Band bottom of a rectangular array of quantum dots with plane group pm

A particle in the infinite continuum has H = −∇²/(4π²) + V. The cell is spanned by perpendicular vectors of lengths 1 and 0.8. With centres in fractional coordinates, V = −12 in a disc of radius 0.08 centred at (1/2, 0.45); V = −12 in discs of radius 0.12 centred at (1/4, 0) and (3/4, 0); and V = 0 elsewhere. Bound its least energy E₀.

Bounds are rounded outwards (lower ones down, upper ones up), and each term in a sum's upper bound is rounded up. Percentage widths come from the printed numbers.

The discs fill f = π×0.08²/0.8 ≈ 0.02513 and 2×π×0.12²/0.8 ≈ 0.1131 of the cell. So ⟨V⟩ ≈ −1.659, its variance is σ² ≈ 17.154, and −12 ≤ E₀ ≤ −1.65. Wave vectors are listed in the reciprocal basis, so exp(2πi G·r) is periodic for integers G = (h, j), and |G|² = h² + 1.5625j². The ground state is periodic, and every wave but the constant has kinetic energy t = |G|² ≥ 1. Temple's bound fails, since 1 − 12 doesn't exceed ⟨V⟩. Capping all those t at 1 lowers H to 1 + V minus the projector on the constant. So E is a lower bound if 1 + V − E is positive, with harmonic mean at least 1. At E = −11.15 that mean is 1/(0.02513/0.15 + 0.1131/0.15 + 0.86177/12.15) ≈ 1.008.

The Fourier coefficients are V(G) = Σ V f F S, where F = 2J₁(x)/x at x = 2π|G| × radius, and S is the mean of exp(−2πi G·r) over the centres. Let w sum |V(G)|² over a set of equivalent G, so that by Parseval the w total σ². Off the constant, H ≥ t − 12, so by the Schur complement any E below −11 with Σ w/(t − 12 − E) ≤ ⟨V⟩ − E is a lower bound. Try E = −11.05, with F and w calculated from unrounded values:

G | count | t | x | F | S | w | w/(t − 0.95) ≤
(1, 0) | 2 | 1 | 0.50, 0.75 | 0.969, 0.931 | −1, 0 | 0.17072 | 3.415
(0, 1) | 2 | 1.5625 | 0.63, 0.94 | 0.951, 0.893 | −0.951 − 0.309i, 1 | 1.77933 | 2.906
(1, 1) | 4 | 2.5625 | 0.80, 1.21 | 0.921, 0.829 | 0.951 + 0.309i, 0 | 0.309 | 0.192
(2, 0) | 2 | 4 | 1.01, 1.51 | 0.879, 0.741 | 1, −1 | 1.099 | 0.361
(2, 1) | 4 | 5.5625 | 1.19, 1.78 | 0.834, 0.654 | −0.951 − 0.309i, −1 | 5.098 | 1.106
(0, 2) | 2 | 6.25 | 1.26, 1.88 | 0.815, 0.617 | 0.809 + 0.588i, 1 | 2.189 | 0.414
(1, 2) | 4 | 7.25 | 1.35, 2.03 | 0.788, 0.566 | −0.809 − 0.588i, 0 | 0.226 | 0.036
(3, 0) | 2 | 9 | 1.51, 2.26 | 0.741, 0.483 | −1, 0 | 0.100 | 0.013

The remaining 6.183, or 36% of σ², has t ≥ 10.25 and adds at most 0.665. The total, 9.108, is under ⟨V⟩ − E ≥ 9.391, so E₀ ≥ −11.05, which beats −11.15.

Now keep all waves below t = Λ, and write [g] for a function's matrix in them. Schur's bound subtracts ([V²] − [V]²)/(Λ − 12 − E) from [V]. Capping the kinetic energy at Λ replaces [V] by [1/(Λ + V − E)]⁻¹ − Λ + E, since a positive g is at least [1/g]⁻¹. Either way, E is a lower bound if t plus that matrix has no eigenvalue below E.

waves | Λ | Ritz (upper) | Schur | capped | width/(⟨V⟩ − E₀) | time
1 | 1 | −1.65 | −12.58 | −11.15 | 179% | 6 ms
9 | 4 | −4.26 | −12.40 | −9.16 | 92% | 8 ms
23 | 10.25 | −5.76 | −9.34 | −7.62 | 35% | 9 ms
71 | 29 | −6.89 | −7.17 | −7.11 | 4.2% | 24 ms
199 | 80.6 | −6.948 | −6.996 | −6.993 | 0.85% | 0.1 s
603 | 239 | −6.9576 | −6.9675 | −6.9672 | 0.18% | 2.1 s

So −6.9672 ≤ E₀ ≤ −6.9576. The table's percentages take ⟨V⟩ − E₀ as 5.2986. From 71 waves on, the width falls about as Λ^−1.5. The Ritz state has kinetic energy 3.3, and 0.0066% and 85% of its weight in the two sets of discs, which fill 2.5% and 11%.

Second-order perturbation theory has Σw/t ≈ 0.171 + 1.139 + 0.121 + 0.275 + 0.916 + 0.350 + 0.031 + 0.011, plus at most 0.604. Its energy, in [−5.28, −4.67], is provably too high.

At other strengths:

V scaled by | ⟨V⟩ | capped, one wave | E₀ from 199 waves
−1 | 1.66 | 0.12 | [0.508, 0.514]
0.25 | −0.41 | −2.19 | [−0.716, −0.713]
1 | −1.66 | −11.15 | [−6.993, −6.948]
4 | −6.64 | −47.15 | [−41.08, −40.80]